Temple and Schur bounds for Cu₃Fe₂ as a fan of 3 triangles

Sites 1, 4, 5 are Cu²⁺ (s = 1/2); sites 2, 3 are Fe³⁺ (s = 5/2). H = Σ J Sᵢ·Sⱼ over 7 bonds (model values, cm⁻¹):
J = 60 on 2–5, 3–5
J = 40 on 1–5, 4–5
J = 20 on 1–2, 3–4
J = 10 on 2–3
Bound E(S), the lowest energy of total spin S, and find the ground state's spin.

Bounds are rounded outwards (lower ones down, upper ones up), and the squared elements w and the terms of Schur's sum are rounded up. Errors and differences come from the printed numbers.

With S(…) summing spins, H is H₀ = 20 S₃·S₄ + 10 S(1,3,4)·S₂ + 60 S(1,2,3,4)·S₅ plus V = 10 S₁·S₂ − 20 S₁·S₅ − 10 S₂·S₄ − 20 S₄·S₅. If S(3,4), S(1,3,4) and S(1,2,3,4) have spins a, b and c, H₀ has Kambe's levels ε = 10 a(a+1) − 5 b(b+1) − 25 c(c+1) + 30 S(S+1) − 161.25. Piece by piece,
  10 S₁·S₂ ≥ −10×(1/2)×(5/2 + 1) = −17.5
  −20 S₁·S₅ ≥ −20×(1/2)×(1/2) = −5
  −10 S₂·S₄ ≥ −10×(5/2)×(1/2) = −12.5
  −20 S₄·S₅ ≥ −20×(1/2)×(1/2) = −5
So V ≥ −17.5 − 5 − 12.5 − 5 = −40.

By Weyl, a sector's nth level is at least its nth ε − 40; ρ is this bound for n = 2. Its first Kambe state has ⟨H⟩ = η ≥ E, where each bond of V adds J × projection factors × the dot product of the groups it joins. V's squared elements w to other states follow from 6j symbols, and only nonzero ones are listed. Temple gives E ≥ η − Σw/(ρ − η) if η < ρ. The Schur complement gives E ≥ L if L < ρ and Σ w/(ε − 40 − L) ≤ η − L.

S = 3/2, 8 multiplets: (a, b, c) = (2, 5/2, 2) at ε = −182.5, (2, 3/2, 2) at −157.5, (3, 7/2, 2) at −157.5, (3, 5/2, 2) at −122.5, …
  η = −182.5 + 10×(1/5)×(−23/4) − 20×(1/10)×(−3/2) − 10×(−2/15)×(−23/4) − 20×(−1/15)×(−3/2) = −602/3, between −200.6667 and −200.6666, and ρ = −197.5.
  To (2, 3/2, 2) at −157.5: w = (24×10 + 6×20 − 4×10 + 20)²×1/400 = 289
  To (3, 7/2, 2) at −157.5: w = (−4×10 + 20)²×15/224 < 26.786
  To (3, 5/2, 2) at −122.5: w = (−23×10 − 3×20)²×1/5040 < 16.687
  To (2, 5/2, 1) at −82.5: w = (−3×20 + 2×20)²×2/225 < 3.5556
  To (2, 3/2, 1) at −57.5: w = (−6×20 − 20)²×7/3600 < 38.112
  To (3, 7/2, 1) at −57.5: w = 20²×25/2016 < 4.9604
  To (3, 5/2, 1) at −22.5: w = 20²×2/315 < 2.5397
  Temple: E ≥ −200.6667 − 381.6407/3.1666 ≥ −321.19, worse than Weyl's −222.5.
  Schur: L = −217.32 works, as 289/19.82 + 26.786/19.82 + 16.687/54.82 + 3.5556/94.82 + 38.112/119.82 + 4.9604/119.82 + 2.5397/154.82 ≤ 14.5813 + 1.3515 + 0.3044 + 0.0375 + 0.3181 + 0.0414 + 0.0165 = 16.6507 ≤ 16.6533.

S = 1/2, 6 multiplets: (a, b, c) = (2, 5/2, 1) at ε = −172.5, (2, 3/2, 1) at −147.5, (3, 7/2, 1) at −147.5, (2, 5/2, 0) at −122.5, …
  η = −172.5 + 10×(1/5)×(−31/4) − 20×(1/10)×(−1) − 10×(−2/15)×(−31/4) − 20×(−1/15)×(−1) = −593/3, between −197.667 and −197.666, and ρ = −187.5.
  To (2, 3/2, 1) at −147.5: w = (12×10 + 6×20 − 2×10 + 20)²×7/1800 = 224
  To (2, 5/2, 0) at −122.5: w = (−3×20 + 2×20)²×7/720 < 3.889
  To (3, 5/2, 1) at −112.5: w = (−31×10 − 2×20)²×1/5040 < 24.31
  To (3, 5/2, 0) at −62.5: w = 20²×1/144 < 2.778
  Temple: E ≥ −197.667 − 254.977/10.166 ≥ −222.75, worse than Weyl's −212.5.
  Schur: L = −208.76 works, as 224/21.26 + 3.889/46.26 + 24.31/56.26 + 2.778/106.26 ≤ 10.537 + 0.085 + 0.433 + 0.027 = 11.082 ≤ 11.093.

S = 5/2, 8 multiplets: (a, b, c) = (2, 5/2, 3) at ε = −182.5, (2, 3/2, 3) at −157.5, (3, 7/2, 3) at −157.5, (3, 5/2, 3) at −122.5, …
  η = −182.5 + 10×(1/5)×(−11/4) − 20×(1/10)×(−2) − 10×(−2/15)×(−11/4) − 20×(−1/15)×(−2) = −571/3, between −190.3334 and −190.3333, and ρ = −197.5.
  To (2, 3/2, 3) at −157.5: w = (36×10 + 6×20 − 6×10 + 20)²×1/600 < 322.67
  To (3, 7/2, 3) at −157.5: w = (−6×10 + 20)²×25/504 < 79.366
  To (3, 5/2, 3) at −122.5: w = (−11×10 − 4×20)²×1/5040 < 7.1627
  To (2, 5/2, 2) at −32.5: w = (−3×20 + 2×20)²×3/400 = 3
  To (2, 3/2, 2) at −7.5: w = (−6×20 − 20)²×1/300 < 65.334
  To (3, 7/2, 2) at −7.5: w = 20²×5/504 < 3.9683
  To (3, 5/2, 2) at 27.5: w = 20²×3/560 < 2.1429
  Temple fails, as η ≥ ρ.
  Schur: L = −214.53 works, as 322.67/17.03 + 79.366/17.03 + 7.1627/52.03 + 3/142.03 + 65.334/167.03 + 3.9683/167.03 + 2.1429/202.03 ≤ 18.9472 + 4.6604 + 0.1377 + 0.0212 + 0.3912 + 0.0238 + 0.0107 = 24.1922 ≤ 24.1966.

S = 7/2, 8 multiplets: (a, b, c) = (2, 5/2, 4) at ε = −172.5, (2, 3/2, 4) at −147.5, (3, 7/2, 4) at −147.5, (3, 5/2, 4) at −112.5, …
  η = −172.5 + 10×(1/5)×(5/4) − 20×(1/10)×(−5/2) − 10×(−2/15)×(5/4) − 20×(−1/15)×(−5/2) = −500/3, between −166.6667 and −166.6666, and ρ = −187.5.
  To (2, 3/2, 4) at −147.5: w = (48×10 + 6×20 − 8×10 + 20)²×1/1152 < 253.13
  To (3, 7/2, 4) at −147.5: w = (−8×10 + 20)²×275/8064 < 122.77
  To (3, 5/2, 4) at −112.5: w = (−10 + 20)²×5/1008 < 0.49604
  To (2, 5/2, 3) at 27.5: w = (−3×20 + 2×20)²×1/180 < 2.2223
  To (2, 3/2, 3) at 52.5: w = (−6×20 − 20)²×3/640 = 91.875
  To (3, 7/2, 3) at 52.5: w = 20²×5/896 < 2.2322
  To (3, 5/2, 3) at 87.5: w = 20²×1/252 < 1.5874
  Temple fails, as η ≥ ρ.
  Schur: L = −199.22 works, as 253.13/11.72 + 122.77/11.72 + 0.49604/46.72 + 2.2223/186.72 + 91.875/211.72 + 2.2322/211.72 + 1.5874/246.72 ≤ 21.5982 + 10.4753 + 0.0107 + 0.012 + 0.434 + 0.0106 + 0.0065 = 32.5473 ≤ 32.5533.

Diagonalization certifies −207.6971 ≤ E(3/2) ≤ −207.6970. Errors from that upper end, relative to η − E ≈ −200.6666 + 207.697 = 7.0304, with Schur and Ritz keeping the lowest Kambe states exactly:
  Weyl: ≥ −222.5 (211%)
  Temple: ≥ −321.19 (1614%)
  1 state: ≥ −217.32 (137%), ≤ −200.6666 (100%)
  3 states: ≥ −208.50 (11%), ≤ −207.07 (8.9%)
  5 states: ≥ −207.730 (0.47%), ≤ −207.58 (1.7%)
  7 states: ≥ −207.6989 (0.027%), ≤ −207.6930 (0.057%)
Second-order perturbation theory, −200.6666 − 289/25 − 26.786/25 − 16.687/60 − 3.5556/100 − 38.112/125 − 4.9604/125 − 2.5397/160 ≈ −213.97, is too low by 89% of η − E.

For other spins Weyl gives E(9/2) ≥ −192.5 from (2, 5/2, 5), E(11/2) ≥ −137.5 from (3, 7/2, 6), E(13/2) ≥ 252.5 from (3, 7/2, 6). That leaves S = 1/2, 3/2 and 5/2 open. With every sector diagonalized, E(3/2) ≤ −207.697 and any other spin has E ≥ −201.609, so 3/2 is lowest, by at least 6.088 cm⁻¹.